A particle in a polyiamond of 22 triangles

·· ▲A ▼B ▲C ·· ·· ·· ·· ··
▲D ▼E ▲F ▼G ▲H ▼I ▲J ·· ··
▼K ▲L ▼M ▲N ▼O ▲P ▼Q ▲R ▼S
▲T ▼U ·· ·· ·· ▼V ·· ·· ··

These equilateral triangles of side 1 are joined along their common edges. Bound the lowest eigenvalue λ₁ of the continuum −∇² with hard walls. How fast do the bounds converge?

Bounds are rounded outwards (lower ones down, upper ones up), and the tabulated levels μ are rounded down. Gaps and errors come from the printed numbers.

The area is 11√3/2, so Faber–Krahn gives λ₁ ≥ 1.907. Along the three lattice directions, chord lengths ℓ are at most (4, 4, 4) in G; (5, 4, 3) in M; (4, 4, 3) in F. Each chord costs at least π²/ℓ², |∇ψ|² is 2/3 of the three squared derivatives' sum, and no triangle, listed or not, has a smaller Σ1/ℓ² than the first, so λ₁ ≥ (2π²/3)(1/16 + 1/16 + 1/16) ≥ 1.233.

Crouzeix–Raviart functions are linear on each triangle and match only at edge midpoints. Their lowest level μ obeys μu = 16u − 4s, where s sums u over the other edges of an edge's two triangles. By Collatz–Wielandt, the largest s/u for any positive u on the 25 inner edges bounds μ from below:

edge | u | s | s/u ≤
AB | 20 | 43 + 24 = 67 | 3.350
AE | 43 | 20 + 44 + 81 = 145 | 3.373
BC | 24 | 20 + 61 = 81 | 3.375
CG | 61 | 24 + 95 + 87 = 206 | 3.378
DE | 44 | 43 + 24 + 81 = 148 | 3.364
DK | 24 | 44 + 37 = 81 | 3.375
EF | 81 | 43 + 44 + 95 + 91 = 273 | 3.371
FG | 95 | 61 + 81 + 91 + 87 = 320 | 3.369
FM | 91 | 81 + 95 + 67 + 65 = 308 | 3.385
GH | 87 | 61 + 95 + 57 + 80 = 293 | 3.368
HI | 57 | 87 + 80 + 26 = 193 | 3.386
HO | 80 | 87 + 57 + 62 + 65 = 271 | 3.388
IJ | 26 | 57 + 29 = 86 | 3.308
JQ | 29 | 26 + 45 + 25 = 96 | 3.311
KL | 37 | 24 + 67 + 34 = 125 | 3.379
LM | 67 | 91 + 37 + 34 + 65 = 227 | 3.389
LU | 34 | 37 + 67 + 11 = 115 | 3.383
MN | 65 | 91 + 67 + 62 = 220 | 3.385
NO | 62 | 80 + 65 + 65 = 210 | 3.388
OP | 65 | 80 + 62 + 45 + 33 = 220 | 3.385
PQ | 45 | 29 + 65 + 33 + 25 = 152 | 3.378
PV | 33 | 65 + 45 = 110 | 3.334
QR | 25 | 29 + 45 + 8 = 82 | 3.280
RS | 8 | 25 | 3.125
TU | 11 | 34 | 3.091

So μ ≥ 16 − 4×227/67 = 164/67, from LM. Liu's bound 1/λ₁ ≤ 1/μ + (0.1893h)² allows for what such functions miss on triangles of side h. With h = 1 it gives λ₁ ≥ 2.250. From above, take a continuous piecewise linear ψ with these values on the lattice with h = 1/2, where dots lie on the wall:

         ·   ·   ·
       ·   6   7   ·
     ·  10  15  11   ·   ·   ·
   ·  10  18  20  15   9   5   ·
 ·   7  15  20  19  15  10   5   ·   ·   ·
   ·   8  12  13  11   9   6   2   0   ·
     ·   4   ·   ·   ·   3   ·   ·   ·
   ·   1   ·           ·   ·
 ·   ·   ·               ·

With Σψ² = 3716 and Σψψ′ = 9145 over neighbouring pairs, λ₁ ≤ 32(11148 − 9145)/(11148 + 9145) ≤ 3.159. On finer meshes, the same two methods give:

h | edges | μ | lower | upper | gap/upper | time
1/2 | 116 | 2.76966 | 2.7026 | 3.1503 | 14% | 8 ms
1/4 | 496 | 2.86377 | 2.8455 | 2.9814 | 4.6% | 10 ms
1/8 | 2048 | 2.8953062 | 2.89062 | 2.93258 | 1.4% | 30 ms
1/16 | 8320 | 2.905807 | 2.90462 | 2.91789 | 0.45% | 0.3 s (also bounding λ₂ to λ₅)

Given λ₂ ≥ 5.06 from the last mesh, Lehmann–Goerisch with 2417 quartic functions narrows this to 2.911129 ≤ λ₁ ≤ 2.911176.

Against λ₁ ≈ 2.91115, halving h divides the lower bound's error by 3.18, 3.20 and 3.14 in turn, and the upper bound's by 3.40, 3.28 and 3.18. The widest corners are 240°, where ψ grows as r^(3/4), so the factor should tend to 2^(3/2) = 2.83 rather than 4.